Which solvable potential comes closest to a rounded exponential well?

In the continuum in three dimensions, H = −∇² + V(r) (ħ = 1, mass ½), with V(r) = −60(1 + r)e^(−r). With n radial nodes, bound the levels (n = 0, ℓ = 1), (n = 0, ℓ = 2), (n = 1, ℓ = 1) and (n = 2, ℓ = 0) by pointwise comparison with solvable potentials. Errors, in brackets, are relative to the binding energy.

Bounds are rounded outwards (lower ones down, upper ones up). Errors and the gap come from the printed numbers.

Let U be V plus the centrifugal term. If U − W ≥ c everywhere, min–max puts each level above c plus W's level, and U − W ≤ c puts it below. Each c is proved in interval arithmetic, for rounded parameters. Only some of the forms tried are listed. On each side the last is the best, leaving aside any that barely improves on a simpler one. Errors are measured from the middle of the node count's interval.

For n = 0, ℓ = 1, U = −60(1 + r)e^(−r) + 2/r², and a validated node count gives −39.5532 < E < −39.5531.
- The Coulomb form, W = s(s − 1)/r² − b/r, has the level −b²/(2n + 2s)². With s = 2 and b = 11.1: W = 2/r² − 11.1/r and U − W ≥ −34.82, tightest at r ≈ 0.72. Adding −(11.1/4)² ≈ −7.70 gives E ≥ −42.6 (7.7%).
- The Pöschl–Teller form, W = α²s(s − 1)/sinh²(αr) − α²b(b + 1) sech²(αr), has the level −α²(b − s − 2n)² if b > s + 2n. With α = 0.68, s = 1.97 and b = 9.03: W = 0.88360016/sinh²(0.68r) − 41.87998416 sech²(0.68r) and U − W ≥ −16.5617, tightest at r ≈ 0.48 and 1.0. Adding −(0.68·7.06)² ≈ −23.0477 gives E ≥ −39.610 (0.14%).
- From below, the search found no gain from moving s away from 2 in the Coulomb form.
- The oscillator form, W = s(s − 1)/r² + b²r², has the level b(4n + 2s + 1). With s = 2 and b = 3.61: W = 2/r² + 13.0321r² and U − W ≤ −56.855, tightest at r ≈ 0.83. Adding 3.61·5 ≈ 18.050 gives E ≤ −38.80 (1.9%).
- Pöschl–Teller, with α = 0.54, s = 2 and b = 13.7: W = 0.5832/sinh²(0.54r) − 58.725324 sech²(0.54r) and U − W ≤ 0.658, tightest at r ≈ 0.80. Adding −(0.54·11.7)² ≈ −39.917 gives E ≤ −39.25 (0.77%).
- From above, the search found no gain from moving s away from 2 in the oscillator form.
The gap is 0.91%. This is how far the two best curves lie from U:
r | 0.32 | 0.53 | 0.79 | 1.1 | 1.5
probability inside r | 2% | 15% | 50% | 85% | 99%
Pöschl–Teller, below | 0.171 | 0.011 | 0.029 | 0.006 | 0.432
Pöschl–Teller, above | 0.970 | 0.335 | 0.001 | 0.362 | 1.560

For n = 0, ℓ = 2, U = −60(1 + r)e^(−r) + 6/r², and a validated node count gives −32.8046 < E < −32.8045.
- Coulomb, with s = 3 and b = 19.4: W = 6/r² − 19.4/r and U − W ≥ −24.84, tightest at r ≈ 0.94. Adding −(19.4/6)² ≈ −10.45 gives E ≥ −35.3 (7.6%).
- Pöschl–Teller, with α = 0.61, s = 2.93 and b = 10.6: W = 2.10418829/sinh²(0.61r) − 45.753416 sech²(0.61r) and U − W ≥ −10.9676, tightest at r ≈ 1.3. Adding −(0.61·7.67)² ≈ −21.8902 gives E ≥ −32.858 (0.16%).
- Oscillator, with s = 3 and b = 3.28: W = 6/r² + 10.7584r² and U − W ≤ −54.896, tightest at r ≈ 1.0. Adding 3.28·7 ≈ 22.960 gives E ≤ −31.93 (2.7%).
- Pöschl–Teller, with α = 0.52, s = 3 and b = 14: W = 1.6224/sinh²(0.52r) − 56.784 sech²(0.52r) and U − W ≤ 0.198, tightest at r ≈ 1.0. Adding −(0.52·11)² ≈ −32.718 gives E ≤ −32.52 (0.87%).
- The trigonometric Rosen–Morse form, W = s(s − 1)α²/sin²(αr) − bα cot(αr), has the level −b²/(2n + 2s)² + α²(n + s)² inside a wall at π/α. With α = 0.95, s = 4.04 and b = 23.9: W = 11.084144/sin²(0.95r) − 22.705 cot(0.95r) and U − W ≤ −38.56, tightest at r ≈ 0.68 and 1.3. Adding 3.838² − (23.9/8.08)² ≈ 5.981 gives E ≤ −32.57 (0.71%).

For n = 1, ℓ = 1, U = −60(1 + r)e^(−r) + 2/r², and a validated node count gives −27.915 < E < −27.914.
- Coulomb, with s = 2 and b = 19.3: W = 2/r² − 19.3/r and U − W ≥ −24.94, tightest at r ≈ 0.94. Adding −(19.3/6)² ≈ −10.35 gives E ≥ −35.3 (26%).
- Pöschl–Teller, with α = 0.6, s = 1.96 and b = 11.1: W = 0.677376/sinh²(0.6r) − 48.3516 sech²(0.6r) and U − W ≥ −9.693, tightest at r ≈ 0.43 and 1.6. Adding −(0.6·7.14)² ≈ −18.353 gives E ≥ −28.05 (0.49%).
- Oscillator, with s = 2 and b = 2.95: W = 2/r² + 8.7025r² and U − W ≤ −52.27, tightest at r ≈ 1.2. Adding 2.95·9 ≈ 26.55 gives E ≤ −25.7 (7.9%).
- Trigonometric Rosen–Morse, with α = 0.99, s = 2.99 and b = 19.4: W = 5.83169301/sin²(0.99r) − 19.206 cot(0.99r) and U − W ≤ −36.778, tightest at r ≈ 0.46 and 1.6. Adding 3.9501² − (19.4/7.98)² ≈ 9.693 gives E ≤ −27.08 (3.0%).
- Pöschl–Teller, with α = 0.51, s = 2 and b = 14.3: W = 0.5202/sinh²(0.51r) − 56.907279 sech²(0.51r) and U − W ≤ 0.402, tightest at r ≈ 1.1. Adding −(0.51·10.3)² ≈ −27.594 gives E ≤ −27.19 (2.6%).

For n = 2, ℓ = 0, U = −60(1 + r)e^(−r), and a validated node count gives −23.301 < E < −23.300.
- Coulomb, with s = 1 and b = 19.3: W = −19.3/r and U − W ≥ −24.94, tightest at r ≈ 0.94. Adding −(19.3/6)² ≈ −10.35 gives E ≥ −35.3 (51%).
- Pöschl–Teller, with α = 0.61, s = 0.98 and b = 11: W = −0.00729316/sinh²(0.61r) − 49.1172 sech²(0.61r) and U − W ≥ −10.108, tightest at r ≈ 0.24 and 1.7. Adding −(0.61·6.02)² ≈ −13.485 gives E ≥ −23.60 (1.3%).
- Oscillator, with s = 1 and b = 2.66: W = 7.0756r² and U − W ≤ −49.35, tightest at r ≈ 1.4. Adding 2.66·11 ≈ 29.26 gives E ≤ −20.0 (14%).
- Trigonometric Rosen–Morse, with α = 1, s = 2.11 and b = 15.6: W = 2.3421/sin²(r) − 15.6 cot(r) and U − W ≤ −33.87, tightest at r ≈ 0.32 and 1.8. Adding 4.11² − (15.6/8.22)² ≈ 13.29 gives E ≤ −20.5 (12%).
- Pöschl–Teller, with α = 0.5, s = 1 and b = 14.5: W = −56.1875 sech²(0.5r) and U − W ≤ 0.228, tightest at r ≈ 1.2. Adding −(0.5·9.5)² ≈ −22.563 gives E ≤ −22.33 (4.2%).

By these comparisons, the step from (n = 0, ℓ = 2) up to (n = 1, ℓ = 1) is between 4.5 and 5.7, which proves their order.